Density-matrix conditions for tetramethyleneethane in the Pariser–Parr–Pople model

The molecule is C₆H₈, with the SMILES [CH2]C(=C)C([CH2])=C. Its six carbons, numbered in that order, have one π orbital each, and the five bonds are 1–2–3, 4–5, 2–4 and 4–6. The Hamiltonian is H = −t Σ hᵢⱼ + U Σ nᵢ↑nᵢ↓ + Σ Vᵢⱼ(nᵢ − 1)(nⱼ − 1), where hᵢⱼ = Σσ (c†ᵢσ cⱼσ + h.c.) hops along a bond. Here t = 2.4 eV and U = 11.26 eV. The geometry is idealized as flat, with bonds of 1.4 Å and 120° angles; 1–2–4–5 is trans. The last sum has each pair of atoms once. At r Å apart, Vᵢⱼ is Ohno's form U/√(1 + (Ur/14.4)²) rounded to 0.01 eV, which at the shortest distances gives 7.59 eV at 1.40 Å, 5.25 eV at 2.425 Å and 4.68 eV at 2.80 Å.

We bound E₀, the lowest energy of this finite lattice model with six π electrons and any spin, by minimizing ⟨H⟩ under conditions that every two-electron density matrix obeys. The dual solutions are verified in interval arithmetic.

Bounds are rounded outwards (lower ones down, upper ones up). Gaps, gains and their percentages come from the printed numbers.

The Hückel levels are ±4.800, ±2.400 and 0 (twice) eV, so six free electrons leave an open shell, with two in the two orbitals at 0 eV. The best determinant found, which breaks spin symmetry with |n↑ − n↓| up to 0.69, gives E₀ ≤ −9.668 eV and a Lanczos vector of spin 0 over 400 determinants gives E₀ ≤ −10.223 eV, a correlation energy of 0.555 eV.

Averaged over spin rotations and the four permutations of the atoms that preserve H, the one- and two-electron density matrices have 117 distinct entries, which fix ⟨H⟩ and are tied by ⟨Σnᵢ⟩ = 6 and ⟨c†c(Σnᵢ − 6)⟩ = 0. Condition D asks for ⟨A†A⟩ ≥ 0 for every combination A of products cc, which gives blocks of 21 singlet and 15 triplet pairs. Alone, it lets all 15 electron pairs take the ground state of two electrons with the one-body terms divided by 5, after the products of charges are expanded. That energy is at least −7.9209 eV for a singlet and −7.8850 eV for a triplet, so E₀ ≥ 86.15 + 15×(−7.9209) = −32.6635 eV. This puts 3.70 electrons in one orbital.

Q does the same for c†c†, and G for c†c less a constant, with 36 charge and 36 spin operators. T1 and T2 ask for ⟨A†A + AA†⟩ ≥ 0 with A made of ccc or of c†cc, in which three-electron terms cancel; T2 has 216 spin-½ and 90 spin-3/2 operators. Symmetry splits the blocks further.

conditions | largest block | seconds | E₀ ≥ | gap/correlation energy
DQ | 8 | 0.09 | −15.970 | 1035%
DG | 10 | 0.2 | −10.445 | 40%
DQG | 10 | 0.2 | −10.413 | 34%
DQG + T1 | 18 | 0.3 | −10.253 | 5.4%
DQG + T2 terms within a bond | 11 | 0.2 | −10.413 | 34%
DQG + T2 terms on any two atoms | 26 | 0.2 | −10.316 | 17%
DQG + T1 + T2 | 56 | 1.3 | −10.242 | 3.4%

The optima found violate the missing conditions by these lowest eigenvalues, for A with a unit vector of coefficients over distinct products of spin orbitals.

optimum | Q (singlet, triplet) | G (charge, spin) | T1 (spin ½, 3/2) | T2 (spin ½, 3/2)
D | −1.9, −1.9 | −5.5, −7.4 | −1.9, −1.9 | −7.4, −7.4
DQ | imposed | −1.9, −0.45 | −0.50, −0.46 | −1.7, −0.94
DG | −0.026, −0.0099 | imposed | −0.029, −0.027 | −0.047, −0.034
DQG | imposed | imposed | −0.015, −0.021 | −0.023, −0.032
DQG + T1 | imposed | imposed | imposed | −0.0014, −0.0020

A most violated T2 operator at the DQG optimum has 0%, 89% and 11% of its weight on one, two and three atoms. Of the 0.171 eV that T1 and T2 gain together, T1 alone brings 94% and T2 within bonds 0%. Taking one block out of DQG lowers its unrounded bound (in eV) by 5.550 for G's charge block, 0.198 for G's spin block, 0.024 for D's singlets, 0.024 for Q's singlets, 0.003 for D's triplets and 0.003 for Q's triplets. Some of the uncertified optimal moments compare with the symmetry-averaged trial state's as follows.

moment | DQ | DQG | all five | trial state
⟨n₁↑n₁↓⟩ | 0.002 | 0.103 | 0.108 | 0.108
⟨n₂↑n₂↓⟩ | 0.047 | 0.188 | 0.198 | 0.199
⟨h₁₂⟩ | 0.043 | 1.248 | 1.244 | 1.247
⟨h₂₄⟩ | 0.816 | 0.621 | 0.638 | 0.634
⟨S₁·S₂⟩ | −0.007 | −0.292 | −0.266 | −0.265
⟨S₂·S₄⟩ | −0.344 | −0.075 | −0.076 | −0.070
natural occupation 2 | 1.000 | 1.892 | 1.882 | 1.885
natural occupation 3 | 1.000 | 1.031 | 1.029 | 1.027
natural occupation 4 | 1.000 | 0.969 | 0.970 | 0.973
natural occupation 5 | 1.000 | 0.108 | 0.118 | 0.115

As the electron number N varies, the first three rungs give these lower bounds.

N | best determinant | trial spin | E₀ ≤ | DQ | DG | DQG | last gap/correlation energy
4 | −8.225 | 0 | −8.704 | −9.074 | −8.725 | −8.722 | 3.8%
5 | −10.960 | 1/2 | −11.624 | −15.024 | −12.261 | −12.174 | 83%
6 | −9.668 | 0 | −10.223 | −15.970 | −10.445 | −10.413 | 34%
7 | 0.300 | 1/2 | −0.364 | −3.764 | −1.655 | −0.914 | 83%
8 | 14.295 | 0 | 13.816 | 13.446 | 13.564 | 13.798 | 3.8%